Three charges: finding a lower bound with a short, complete proof

Particles 1, 2 and 3 move with masses 1, 1 and 4 and charges −1, −1 and 2, and their centre of mass is at rest. The distances of 1 and 2 from 3 are a and b, and from each other u. Throughout, ∇² stands for Σ∇ᵢ²/mᵢ and ∇f·∇g for Σ∇ᵢf·∇ᵢg/mᵢ, summed over the moving particles. E is the ground-state energy. In units with ħ = 1, in which the Coulomb energy of unit charges at unit distance is 1,
  H = −∇²/2 + V, with V = −2/a − 2/b + 1/u.
A large variational calculation gives a computed E, which guides the searches but is not used in the proofs. The task is to prove a lower bound without a basis set, and to find an upper bound.

Use Hylleraas's coordinates s = a + b, t = a − b and u. Let p = ab, and let c = (a² + b² − u²)/(2ab) be the cosine of the angle at 3. So V = 1/u − 2s/p, and the configurations are |t| ≤ u ≤ s. The lowest state is unique and has no nodes, so it is a function of s, t and u that is even in t. With Δ = ∇²,
  |∇s|² = 5/2 + c/2, |∇t|² = 5/2 − c/2, |∇u|² = 2, ∇s·∇t = 0, ∇s·∇u = s(1 − c)/u, ∇t·∇u = t(1 + c)/u, Δs = 5s/(2p), Δt = −5t/(2p), Δu = 4/u.

The local energy of φ = exp(−S) is
  W = Hφ/φ = V + ΔS/2 − |∇S|²/2.
For any state ψ of this form, integration by parts gives ⟨ψ|H − W|ψ⟩ = ∫|∇ψ − ψ∇φ/φ|²/2 ≥ 0, so E ≥ inf W (Barta's inequality). Here S must be finite inside the region. It may have cusps, but no kink across a surface, which would add a delta function to W. To be checked by hand, the proof must be short, so allow at most 50 terms in the numerator of W minus a constant, as one fraction in s, t and u. Limits are for ε → 0⁺. Proved bounds are rounded outwards.

A beam search adds simple terms to S one at a time, within that limit, with constants sized from the variational calculation. At each step it keeps up to three forms of S, judged by their gap to the computed E and the length of the numerator, and in all it tries about 120. The steps below retrace the start of the winning form, and show in hindsight that all but the last fall short of the final bound. Each new term is compared with others that are picked afterwards, from those that do clearly worse, or from the best few of those that are too long for the search.

Start with S = αs, for which
  W = 1/u − 5α²/4 + (5α − 8)s/(4p) − α²c/4.
A search over simple configurations finds a few that bound inf W from above.
  At s = 1 + ε, t = 1, u = 1 (particle 2 at 3, in line on the same side of 3), εW tends to C₁ = 5α/2 − 4, which must not be negative.
  At s = 2/ε, t = 1/ε, u = 1/ε (both far away, in line on the same side of 3), W tends to W₁ = −3α²/2.
So inf W ≤ W₁ + 2C₁ = −3α²/2 + 5α − 8 = −23/6 − (3α − 5)²/6. Whatever the coefficients, that is at most −3.8.

Some candidates for a term βf, with all the coefficients optimized (computed):
  f | terms in the numerator | best β | inf W
  t⁴/(1 + s)⁴ | 90 | no gain (meaning under about 1% of what is left to gain)
  t²/s | 14 | −0.055 | −3.36
  t⁴/s³ | 18 | −0.016 | −3.61
  t²u/s² | 23 | −0.037 | −3.59
  su²/(20 + s² + t²) | 99 | no gain
  t²/u | 14 | −0.077 | −3.15
  u² | 10 | no gain
Another candidate within the limit, ln(2 + a) + ln(2 + b), does better at this step. But the winning form has f = t²/u, for which Δf = −4t²(1 + c)/u³ + 5/u − 5t²/(up) − c/u, so that S = αs + βt²/u and
  W = −2βt²(1 + c)/u³ + (5β + 2)/(2u) − 5α²/4 + αβst²(1 − c)/u³ + (5α − 8)s/(4p) + 2β²t⁴(1 + c)/u⁴ − β²t⁴/u⁴ − 5βt²/(2up) − 5β²t²/u² − βc/(2u) + β²t²c/u² − α²c/4.
A search over simple configurations finds a few that bound inf W from above.
  At s = 1/ε + ε, t = 1/ε, u = 1/ε (particle 2 at 3, particle 1 far away, in line on the same side of 3), εW tends to C₁ = 5α/2 − 5β − 4, which must not be negative.
  At s = ε, t = 0, u = ε (both at 3, in line on opposite sides of 3), εW tends to C₂ = 5α + 3β − 7, which must not be negative.
  At s = 2/ε, t = 1/ε, u = 1/ε (both far away, in line on the same side of 3), W tends to W₁ = −3α²/2 − β².
So inf W ≤ W₁ + 2C₁/5 + 2C₂/3 = −3α²/2 − β² + 13α/3 − 94/15 = −847/270 − (9α − 13)²/54 − β². Whatever the coefficients, that is at most −3.13.

Some candidates for a term γf, with all the coefficients optimized (computed):
  f | terms in the numerator | best γ | inf W
  s² | 22 | no gain
  u/(5 + s) | 70 | 1.4 | −2.92
  ln(2 + a) + ln(2 + b) | 91 | 0.76 | −2.55
  u² | 21 | no gain
  u | 15 | 0.21 | −3.00
Another candidate within the limit, ln(2 + s), does better at this step. But the winning form has f = u, for which Δf = 4/u, so that S = αs + βt²/u + γu.
The winning form has one more term, ln(2 + s), which raises inf W to about −2.57 (computed). But no short proof is found beyond this step, so stop here.
This step's optimum has α ≈ 1.38, β ≈ −0.110 and γ ≈ 0.215. To leave room to round the coefficients, aim for E ≥ −3.04.

Round the coefficients to fractions one at a time, optimizing the rest again. Repeat with larger denominators, and keep the shortest proof found. With S = 69s/50 − 11t²/(100u) + 11u/50,
  ∂S/∂s = 69/50
  ∂S/∂t = −11t/(50u)
  ∂S/∂u = 11/50 + 11t²/(100u²)
  ΔS = 11t²(1 + c)/(25u³) + 11(3 + c)/(100u) + 69s/(20p) + 11t²/(20up)
Multiply W + 3.04 by D = 10000u⁴(s² − t²), which is positive, one part at a time:
  D(V + 3.04) = 10000s²u³ − 80000su⁴ − 10000t²u³ + 30400s²u⁴ − 30400t²u⁴
  DΔS/2 = 4400s²t²u + 2200s²u³ + 69000su⁴ + 5500t²u³ − 1100u⁵
  D|∇S|²/2 = 9522u⁴(3s² − 2t² − u²) + 3036su(t² + 2u²)(u² − t²) + 242t²u²(2s² − 3t² + u²) − 484t²(s² − u²)(t² + 2u²) + 121(s² − t²)(t² + 2u²)²
    = −363s²t⁴ + 29050s²u⁴ − 3036st⁴u − 3036st²u³ + 6072su⁵ − 121t⁶ − 726t⁴u² − 18318t²u⁴ − 9522u⁶
  N = D(W + 3.04) = 4400s²t²u + 12200s²u³ − 11000su⁴ − 4500t²u³ − 1100u⁵ + 363s²t⁴ + 1350s²u⁴ + 3036st⁴u + 3036st²u³ − 6072su⁵ + 121t⁶ + 726t⁴u² − 12082t²u⁴ + 9522u⁶
Take out squares, and factors that can't be negative in any configuration:
  N = 330u²(2su + 3t² − 5u²)² + 440u(25su² + 6t⁴)(s − u) + u(100u² + 132st² + 301u³)(u² − t²) + (4400t²u + 1200u³ + 363t⁴ + 30u⁴)(s² − u²) + 11(48su + 11t² + 91u²)(u² − t²)²
In the final forms, every term is a product of squares and of factors that are nonnegative in the allowed ranges, so W ≥ −3.04 everywhere, and E ≥ −3.04.

For an upper bound, try ψ = P exp(−S), with S = αs and P a polynomial. With the parameters optimized (computed), a constant polynomial gives −2.278.
For one more term in it, nine candidates are tried. The best, and a few of those that do clearly worse, would give:
  t²u: −2.291
  su: −2.280
  t²: −2.301
Keep t².

Take S = 4s/3 and P = 8 + t². By the variational principle E ≤ ⟨WP² + |∇P|²/2⟩/⟨P²⟩, where ⟨X⟩ is the mean of X with weight exp(−2S). Here
  W = V + ΔS/2 − |∇S|²/2 = 1/u − 4(5 + c)/9 − s/(3p)
  P² = 64 + 16t² + t⁴
  |∇P|²/2 = 5t² − t²c
The volume element is proportional to u(s² − t²), with t from 0 to u, u from 0 to s and s from 0 to ∞. Every integral is then a sum of ∫sˡtᵐuⁿ exp(−ks) = (l + m + n + 2)!/((m + 1)(m + n + 2)kˡ⁺ᵐ⁺ⁿ⁺³). This gives ⟨1/u⟩ = 5/6, ⟨s/p⟩ = 8/3, ⟨t²/u⟩ = 27/64, ⟨c⟩ = 0, ⟨st²/p⟩ = 9/4, ⟨t²⟩ = 27/32, ⟨t⁴/u⟩ ≈ 1.028, ⟨t²c⟩ = 0, ⟨st⁴/p⟩ = 243/32, ⟨t⁴⟩ = 729/256 and ⟨t⁴c⟩ = 0.
With the exact means, ⟨P²⟩ ≈ 80.348 and ⟨WP² + |∇P|²/2⟩ ≈ −184.64, which proves E ≤ −2.298.

Together, −3.04 ≤ E ≤ −2.298, a window of 0.742. The continuum starts at −1.6, so the state is bound.